Blume–Emery–Griffiths model on the stretched triangular lattice, with J₁, J₂, J₃, J₄, K₁ and D

The infinite stretched triangular lattice consists of the integer points (x, y) with x + y even, with metric R² = x² + 5y². Each site has a spin S = 0 or ±1, and H = Σ J SᵢSⱼ + Σ K Sᵢ²Sⱼ² + Σ D Sᵢ², counting each pair once, with couplings labelled by symmetry class.

class | R² | example | pairs per site
1 | 4 | (0,0) to (2,0) | 1
2 | 6 | (0,0) to (1,1) | 2
3 | 14 | (0,0) to (3,1) | 2
4 | 16 | (0,0) to (4,0) | 1

Bound the ground-state energy per site, E₀, for (J₁, J₂, J₃, J₄, K₁, D) = (12, 2, −3, 1, 1, 1), (−5, −3, 2, 1, 4, 5), (8, 5, 5, 2, 6, 8) and (4, 3, 4, 3, −4, −1).

With spatial averages Q = ⟨S²⟩, C = ⟨SᵢSⱼ⟩ and X = ⟨Sᵢ²Sⱼ²⟩, the energy per site is E = J₁C₁ + 2J₂C₂ + 2J₃C₃ + J₄C₄ + K₁X₁ + DQ. An inequality that holds in every state of a small cluster can be averaged over all the cluster's symmetry images. That makes it a linear constraint on these moments in any configuration, periodic or not. Below, a, b, c, … are the values on a cluster's sites, in order, and brackets give the classes of their pairs. Each step adds a constraint that the last optimum violates, and minimizes E again. The steps were picked from a wider search, with the final certificate known.

For (12, 2, −3, 1, 1, 1), E = Q + 12C₁ + 4C₂ − 6C₃ + C₄ + X₁. Term by term, E ≥ −23 at the moments (Q, C₁, C₂, C₃, C₄, X₁) = (0, −1, −1, 1, −1, 0).
On the pair a (0,0), b (3,1) [in class 3], the integer N = a−b has ⟨N⟩ = 0 and ⟨N²⟩ = 2Q − 2C₃, so N(N−1) ≥ 0 gives L₁ = Q − C₃ ≥ 0. It was −1 at the last optimum; now linear programming gives E ≥ −22 at (1, −1, −1, 1, −1, 0).
On (0,0), (2,0) [in class 1], ab + a²b² ≥ 0 in all 3² states, so L₂ = C₁ + X₁ ≥ 0. It was −1; now E ≥ −21 at (1, −1, −1, 1, −1, 1).
On the triangle a (0,0), b (2,0), c (1,1) [ab in class 1; ac, bc in 2], a² + b² + ab + ac + bc − a²b² ≥ 0 in all 3³ states, so L₃ = 2Q + C₁ + 2C₂ − X₁ ≥ 0. It was −2; now E ≥ −17 at (1, −1, 0, 1, −1, 1).
On (−2,0), (0,0), (1,1) [ab in 1; bc in 2; ac in 3], a² + c² + ab − 2ac − bc ≥ 0 in all 3³ states, so L₄ = 2Q + C₁ − C₂ − 2C₃ ≥ 0. It was −1; now E ≥ −14 at (1, −1, 0, 1/2, −1, 1).
On (−2,0), (0,0), (2,0) [ab, bc in 1; ac in 4], a² + 2b² + c² + 2ab + 2ac + 2bc − a²b² − b²c² ≥ 0 in all 3³ states, so L₅ = 2Q + 2C₁ + C₄ − X₁ ≥ 0. It was −2; now E ≥ −13 at (1, −1/2, −1/2, 1, −1/2, 1/2).
On the sites of L₂, −a² − b² + a²b² ≥ −1 in all 3² states, so L₆ = 1 − 2Q + X₁ ≥ 0. It was −1/2; now E ≥ −12 at (1, −1, 0, 1/2, 1, 1).
On (0,0), (4,0), (1,1) [ac in 2; bc in 3; ab in 4], −ab + ac − bc ≥ −1 in all 3³ states, so L₇ = 1 + C₂ − C₃ − C₄ ≥ 0. It was −1/2; now E ≥ −10 at (4/5, −3/5, −1/5, 3/5, 1/5, 3/5).
The certificate is E + 10 = (1/2)L₂ + (1/2)L₃ + L₄ + 5L₅ + 6L₆ + 4L₇, in which no term is negative. From above, a search of periodic cells suggests S = 0 where x ≡ 0, 5 mod 10; S = −1 for 1, 4, 7, 8; otherwise S = +1 (10-site cell). Per cell SᵢSⱼ sums to −6 over 10, −4 over 20, 12 over 20 and 2 over 10 pairs, which matches the optimum, so E₀ = −10.
Relative to the ordering energy (a uniformly random configuration’s energy minus this one’s), 10/9 + 10 = 100/9, the gap went 117%, 108%, 99%, 63%, 36%, 27%, 18%, 0, and dropping one constraint reopens it to 4.5% (L₂), 1.3% (L₃), 9.0% (L₄), 36% (L₅), 27% (L₆) or 18% (L₇). For general couplings the multipliers are (4J₁ − 4J₂ + 12J₃ − 8J₄ + 6K₁ + 3D)/10 on L₂, (16J₂ + 12J₄ + 6K₁ + 3D − 6J₁ − 8J₃)/10 on L₃, (2J₂ + 4J₄ + 2K₁ + D − 2J₁ − 6J₃)/5 on L₄, (4J₁ − 4J₂ + 2J₃ − 3J₄ − 4K₁ − 2D)/5 on L₅, (6J₂ + 7J₄ + K₁ − J₁ − 8J₃ − 2D)/5 on L₆ and (4J₁ − 4J₂ + 2J₃ − 8J₄ − 4K₁ − 2D)/5 on L₇. Varying J₂ alone, the proof holds for 27/16 ≤ J₂ ≤ 13/4. Above 13/4 the structure is beaten by S = +1 where x ≡ 0 mod 3; otherwise S = −1 (3-site cell), with moments (1, −1/3, −1/3, 1, −1/3, 1).

For (−5, −3, 2, 1, 4, 5), E = 5Q − 5C₁ − 6C₂ + 4C₃ + C₄ + 4X₁. With L₁ to L₇, E ≥ −16 at (0, 1, 1, −1, −1, 0).
On the sites of L₂, (a−b)(a−b−1) ≥ 0 gives L₈ = Q − C₁ ≥ 0. It was −1; now E ≥ −11 at (1/4, 1/4, 1, −1, −1, 0).
On (0,0), (4,0) [in class 4], a² + b² + 2ab ≥ 0 in all 3² states, so L₉ = Q + C₄ ≥ 0. It was −3/4; now E ≥ −21/2 at (1/2, 1/2, 1, −1, −1/2, 0).
On the sites of L₂, −ab + a²b² ≥ 0 in all 3² states, so L₁₀ = −C₁ + X₁ ≥ 0. It was −1/2; now E ≥ −10 at (0, 0, 1, −1, 0, 0).
On the sites of L₁, a² + b² + 2ab ≥ 0 in all 3² states, so L₁₁ = Q + C₃ ≥ 0. It was −1; now E ≥ −7 at (1, 1, 1, −1, −1, 1).
On the sites of L₄, b² + c² − ab + ac − 2bc ≥ 0 in all 3³ states, so L₁₂ = 2Q − C₁ − 2C₂ + C₃ ≥ 0. It was −2; now E ≥ −3/2 at (1/2, 0, 1/4, −1/2, −1/2, 0).
On the sites of L₄, 2c² − ab + 2ac − 2bc + a²b² ≥ 0 in all 3³ states, so L₁₃ = 2Q − C₁ − 2C₂ + 2C₃ + X₁ ≥ 0. It was −1/2; now E ≥ −1 at (1/2, 0, 1/2, 0, −1/2, 0).
On the sites of L₃, 2c² + ab − 2ac − 2bc + a²b² ≥ 0 in all 3³ states, so L₁₄ = 2Q + C₁ − 4C₂ + X₁ ≥ 0. It was −1, but (3/5, 1/5, 2/5, −1/5, −3/5, 1/5) still reaches −1.
On the sites of L₅, a² + c² − ab + 2ac − bc ≥ 0 in all 3³ states, so L₁₅ = Q − C₁ + C₄ ≥ 0. It was −1/5; now E ≥ −4/5 at (3/5, 1/5, 2/5, −1/5, −2/5, 1/5).
The certificate is E + 4/5 = (4/5)L₆ + (8/5)L₁₀ + (6/5)L₁₂ + (7/5)L₁₃ + (1/5)L₁₄ + L₁₅. Take S = −1 where x ≡ 0, 1, 2 mod 10; S = +1 for 5, 6, 7; otherwise S = 0 (10-site cell). Per cell SᵢSⱼ sums to 2 over 10, 8 over 20, −4 over 20 and −4 over 10 pairs, which matches the optimum, so E₀ = −4/5.
Relative to the ordering energy, 46/9 + 4/5 = 266/45, the gap went 257%, 173%, 164%, 156%, 105%, 12%, 3.4%, 3.4%, 0, and dropping one constraint reopens it to 9.0% (L₆), 12% (L₁₀), 20% (L₁₂), 12% (L₁₃), 3.4% (L₁₄) or 3.4% (L₁₅). As X₁ = 1/5 − (1/5)L₆ + (3/5)L₁₀ − (4/5)L₁₂ + (2/5)L₁₃ + (1/5)L₁₄, any configuration within ε of E₀ has 1/5 − (2/3)ε ≤ X₁ ≤ 1/5 + ε.

For (8, 5, 5, 2, 6, 8), E = 8Q + 8C₁ + 10C₂ + 10C₃ + 2C₄ + 6X₁. With L₁ to L₁₅, E ≥ −7 at (1/2, 0, −1/2, −1/2, −1/2, 0).
On the sites of L₄, 2c² + ab + 2ac + 2bc + a²b² ≥ 0 in all 3³ states, so L₁₆ = 2Q + C₁ + 2C₂ + 2C₃ + X₁ ≥ 0. It was −1; now E ≥ −3 at (1, 0, −1/2, −1, −1, 1).
On a (−2,0), b (0,0), c (2,0), d (−1,1), e (1,1), add these lines, whose means follow the arrows:
  a² + c² + d² + e² → 4Q
  2de + ab + bc → 4C₁
  2(ad + ce) + bd + be → 6C₂
  2(ae + cd) → 4C₃
  2ac → 2C₄
Over 3⁵ states the least sum is 0, so L₁₇ = 2Q + 2C₁ + 3C₂ + 2C₃ + C₄ ≥ 0. It was −5/2; now E ≥ −1 at (1/2, 0, 0, −1/2, 0, 0).
On the sites of L₁₇, add:
  −b² → −Q
  −de → −C₁
  −(ad + ce) → −2C₂
  ae + cd → 2C₃
  −ac → −C₄
  a²b² + b²c² + d²e² → 3X₁
Over 3⁵ states the least sum is −1, so L₁₈ = 1 − Q − C₁ − 2C₂ + 2C₃ − C₄ + 3X₁ ≥ 0. It was −1/2; now E ≥ −2/3 at (1/3, 0, 0, −1/3, 0, 0).
The certificate is E + 2/3 = (5/3)L₂ + (5/3)L₁₆ + (8/3)L₁₇ + (2/3)L₁₈ + (2/3)X₁. Take S = −1 where x ≡ 0 mod 6; S = +1 for 3; otherwise S = 0 (6-site cell). Per cell SᵢSⱼ sums to 0 over 6, 0 over 12, −4 over 12 and 0 over 6 pairs, which matches the optimum, so E₀ = −2/3.
Relative to the ordering energy, 8 + 2/3 = 26/3, the gap went 73%, 27%, 3.8%, 0, and dropping one constraint reopens it to 15% (L₂), 9.6% (L₁₆), 27% (L₁₇) or 3.8% (L₁₈). The simpler choice of S = 0 everywhere has moments (0, 0, 0, 0, 0, 0), so the certificate's nonzero term is L₁₈ = 1, and it lies (2/3)·1 = 2/3 above the lower bound.

For (4, 3, 4, 3, −4, −1), E = −Q + 4C₁ + 6C₂ + 8C₃ + 3C₄ − 4X₁. With L₁ to L₁₈, E ≥ −14 at (1, 0, 1/3, −1, −1, 1).
On the sites of L₇, ab + ac + bc ≥ −1 in all 3³ states, so L₁₉ = 1 + C₂ + C₃ + C₄ ≥ 0. It was −2/3; now E ≥ −40/3 at (1, −1/3, 1/3, −1, −1/3, 1).
The certificate is E + 40/3 = (1/3)L₅ + (5/3)L₁₇ + L₁₉ + 5(1 − Q) + (11/3)(1 + C₃) + (11/3)(1 − X₁). Take S = −1 where x ≡ 0, 1, 2 mod 6; otherwise S = +1 (6-site cell). Per cell SᵢSⱼ sums to −2 over 6, 4 over 12, −12 over 12 and −2 over 6 pairs, which matches the optimum, so E₀ = −40/3.
Relative to the ordering energy, −22/9 + 40/3 = 98/9, the gap went 6.1%, 0, and dropping one constraint reopens it to 2.4% (L₅), 24% (L₁₇) or 6.1% (L₁₉). For general couplings the multipliers are (J₁ − 2J₂ + J₄)/3 on L₅, (J₁ + 4J₂ − 2J₄)/6 on L₁₇, (2J₄ − J₁)/2 on L₁₉, J₁ − D on (1 − Q), (J₁ − 8J₂ + 12J₃ − 2J₄)/6 on (1 + C₃) and (2J₂ − J₁ − J₄ − 3K₁)/3 on (1 − X₁). Varying K₁ alone, the proof holds for K₁ ≤ −1/3.

The searches whose results were kept took 0.4 s.